Weighted clusters for the spin-1/2 Heisenberg model in a field on a bond-depleted body-centred cubic lattice, J = (0.3, 1), h = 0.8

Spins 1/2 sit on an infinite body-centred cubic lattice with 1/3 of its bonds removed. Its 3D cell has three sites (A, B1, B2), and B1(−1,0,0) is B1 shifted by (−1,0,0) cells. Each cell's eight bonds form two symmetry classes:
class 1, J₁ = 0.3: A–B1, A–B1(−1,0,0), A–B1(0,1,0), A–B2, A–B2(1,0,0), A–B2(0,−1,0) (making sheets)
class 2, J₂ = 1: B1–B1(0,0,1), B2–B2(0,0,1) (making chains)
H = Σ J Sᵢ·Sⱼ − h Σ Sᶻᵢ counts each bond once, with h = 0.8 and ħ = 1. Bound the ground-state energy per site, e.

Bounds are rounded outwards (lower ones down, upper ones up), and the levels in the term-by-term sum down. Unless stated otherwise, gaps and percentages come from the printed numbers.

Let c₁, c₂ be the means of ⟨S·S⟩ over each class and m(A), m(B) those of ⟨Sᶻ⟩ over each letter's sites. Then e = 0.6 c₁ + (2/3)c₂ − (4/15)m(A) − (8/15)m(B). Let each bond take the field (4/9)|J| from an A site and (8/29)|J| from a B site. One bond splits by its total Sᶻ, with levels −0.075 ± √(0.15² + (11/435)²), −23/696, 637/3480 in class 1; −0.75, 0.25, −3/116, 61/116 in class 2. Term by term, e ≥ −2 × 0.2272 − (2/3) × 0.75 = −0.9544.

Any state bounds e from above. These repeat a unit along the given cell vectors, perhaps with commuting or disjoint gates on top, so that interval arithmetic can evaluate them on the infinite lattice.
optimized unit | repeated by | e ≤
six unentangled spins | (1,0,0) (0,1,0) (0,0,2) | −0.3866
six spins with 16 commuting gates exp(−iθSᶻSᶻ), one a bond, in local axes | (1,0,0) (0,1,0) (0,0,2) | −0.4666
one 14-site and one 10-site cluster | (1,2,0) (1,0,2) (1,0,−2) | −0.4494
one 12-site cluster joined by four 3-site gates | (1,2,0) (1,0,0) (0,0,2) | −0.4705

For Anderson's cluster bound, spread one cell's total couplings, 1.8 for c₁, 2 for c₂, −0.8 for m(A) and −1.6 for m(B), over the matching terms in a cluster, to make an operator W. Averaged over its symmetry copies, ⟨W⟩ = 3e in the ground state, so e ≥ λ/3 for its lowest eigenvalue λ. The weights can be tuned, and other terms added with weights that cancel over equivalent places, since neither changes that average. These are six of 50 clusters tried with tuned weights, each the best trade-off of bound and simplicity in its size range, except V, picked as a weaker contrast:
I, a class-1 bond with three of its nine neighbours: A, B1, B1(0,0,−1), B1(0,0,1), B2
II, B1 with its five neighbours and one further site: B1, B1(0,0,−1), B1(0,0,1), B1(0,0,2), A, A(1,0,0), A(0,−1,0)
III, B1 with its five neighbours and two further sites: B1, B1(0,0,−1), B1(0,0,1), B1(0,0,−2), B1(0,0,2), A, A(1,0,0), A(0,−1,0)
IV, a class-2 bond with its eight neighbours and two further sites: B1, B1(0,0,1), B1(0,0,−1), B1(0,0,2), B1(0,0,−2), B1(0,0,3), A(0,0,1), A(1,0,1), A(0,−1,1), A, A(1,0,0), A(0,−1,0)
V, B1 with its five neighbours and six further sites: B1, B1(0,0,−1), B1(0,0,1), B1(0,0,−2), B1(0,0,2), A, A(1,0,0), A(0,−1,0), B2(1,0,0), B2(0,−1,0), B2(1,−1,0), B1(0,0,−3)
VI, B1 with its five neighbours and eight further sites: B1, B1(0,0,−1), B1(0,0,1), B1(0,0,−2), B1(0,0,2), A, A(1,0,0), A(0,−1,0), B2(1,0,0), B2(0,−1,0), B2(1,−1,0), A(0,0,1), A(1,0,1), A(0,−1,1)

The table has certified lower bounds on e, with the number of free weights in brackets. The gap is from a row's best bound to the best trial state's energy, relative to that energy's magnitude, 0.4705.
cluster | sites | bonds by class | equal weights | tuned weights | added pair terms | added three-site terms | gap | seconds
I | 5 | 2+2 | −0.6778 | −0.5780 (5) | −0.5780 (9) | −0.5780 (10) | 23% | 0.2
II | 7 | 3+3 | −0.6370 | −0.5247 (5) | −0.5231 (11) | −0.5231 (15) | 11% | 0.5
III | 8 | 3+4 | −0.6141 | −0.5190 (7) | −0.5154 (19) | −0.5146 (35) | 9.4% | 0.8
IV | 12 | 6+5 | −0.5654 | −0.5063 (11) | −0.5015 (43) | −0.4999 (144) | 6.2% | 19
V | 12 | 9+5 | −0.5816 | −0.5135 (11) | −0.5074 (33) | −0.5056 (77) | 7.5% | 40
VI | 14 | 12+4 | −0.6258 | −0.5068 (11) | −0.5000 (37) | not run | 6.3% | 28
On IV, tuned weights close 62% of the gap from −0.5654, added pair terms 5.1% and added three-site terms 1.7%.

Number the sites of IV from 1 to 12. Each row's terms share its weight evenly.
for | terms | equal weight | mean in a ground state of that W | tuned weight
c₁ | 1–10, 1–11, 1–12 | 0.9 | −0.350 | 0.9
c₁ | 2–7, 2–8, 2–9 | 0.9 | −0.350 | 0.9
c₂ | 1–2 | 0.4 | −0.206 | 0.88
c₂ | 1–3 | 0.4 | −0.258 | 0.48
c₂ | 2–4 | 0.4 | −0.258 | 0.48
c₂ | 3–5 | 0.4 | −0.641 | 0.08
c₂ | 4–6 | 0.4 | −0.641 | 0.08
m(A) | 7, 8, 9 | −0.4 | 0.336 | −0.4
m(A) | 10, 11, 12 | −0.4 | 0.336 | −0.4
m(B) | 1 | −4/15 | −0.074 | −0.68
m(B) | 2 | −4/15 | −0.074 | −0.68
m(B) | 3 | −4/15 | 0.041 | −0.1
m(B) | 4 | −4/15 | 0.041 | −0.1
m(B) | 5 | −4/15 | 0.025 | −0.02
m(B) | 6 | −4/15 | 0.025 | −0.02
Equal weights let c₂ be −0.641 on 3–5 but −0.206 on the equivalent 1–2. Tuning gives these two terms the weights 0.080 and 0.88, and both means become −0.391 in a mixture of the tuned W's lowest states. For total Sᶻ = 0, 1, 2, 3, 4, W's lowest levels are −1.4284, −1.4889, −1.5192, −1.5176, −1.4839, and no other sector goes below the least of them. With these rounded weights, interval Cholesky factorization proves W ≥ −1.5193, so e ≥ −0.5065. The table's −0.5063 comes from a separate certificate, with the weights tuned to seven decimals.

That optimum still tells apart operators that the lattice makes equivalent. Added terms equalize the sets (a), (b) and (c) in turn, each the best of up to four tried, using four of the 32 further free weights.
set | added terms | mean just before its turn | weight
(a) | SˣSˣ + SʸSʸ on 1–7, 1–8, 1–9 | 0.147 | −0.221
(a) | SˣSˣ + SʸSʸ on 3–10, 3–11, 3–12 | 0.180 | 0.221
(b) | Sᶻ₁Sᶻ₆ | −0.006 | 0.081
(b) | Sᶻ₂Sᶻ₅ | −0.015 | 0.081
(b) | Sᶻ₃Sᶻ₄ | −0.045 | −0.162
(c) | SˣSˣ + SʸSʸ on 2–10, 2–11, 2–12 | 0.151 | −0.221
(c) | SˣSˣ + SʸSʸ on 4–7, 4–8, 4–9 | 0.180 | 0.221
The 15 earlier weights are now 0.9, 0.9, 0.914, 0.5, 0.5, 0.043, 0.043, −0.4, −0.4, −0.702, −0.702, −0.079, −0.079, −0.02, −0.018. With this rounding, W ≥ −1.5089, so e ≥ −0.5030, a gain of 0.0035. With unrounded weights, the three steps bring 38%, 29% and 33% of the gain. The table's −0.5015 comes from a separate certificate, with all 43 free weights tuned to seven decimals.

The best lower bound is the table's entry for IV with added three-site terms, whose certificate isn't printed. So −0.4999 ≤ e ≤ −0.4705, which is 0.0839 to 0.1133 below the unentangled state's −0.3866. Diagonalizing 12 sites with periods (1,1,−2) (1,0,1) (0,1,1) gives an uncertified −0.4717.
uncertified mean | optimum of cluster IV | best trial state | difference × coefficient in e
c₁ | −0.2175 | −0.1496 | 0.0407
c₂ | −0.3897 | −0.3887 | 0.0007
m(A) | 0.3045 | 0.3262 | −0.0058
m(B) | 0.0532 | 0.0649 | −0.0062
The last column adds up to 0.0294, which is cluster IV's gap.

Retuning cluster IV, without added terms, at other values of h gives these bounds, beside its uncertified means:
h | e ≥ | c₁ | c₂ | m(A) | m(B)
0.2 | −0.4487 | −0.30 | −0.39 | 0.07 | 0.01
0.4 | −0.4602 | −0.29 | −0.39 | 0.16 | 0.02
0.6 | −0.4803 | −0.24 | −0.40 | 0.29 | 0.04
1 | −0.5392 | −0.16 | −0.39 | 0.39 | 0.08
1.2 | −0.5784 | −0.14 | −0.38 | 0.40 | 0.10
1.6 | −0.6685 | −0.07 | −0.33 | 0.44 | 0.16
Used as a trial state at another h, the original ground state has energy e + (−(1/3)m(A) − (2/3)m(B))(h − 0.8), which can't be below that row's bound. Since e ≤ −0.4705, h = 1.6 gives (1/3)m(A) + (2/3)m(B) ≤ (−0.6685 + 0.4705)/(−0.8) ≤ 0.248 and h = 0.2 gives (1/3)m(A) + (2/3)m(B) ≥ (−0.4487 + 0.4705)/0.6 ≥ 0.036.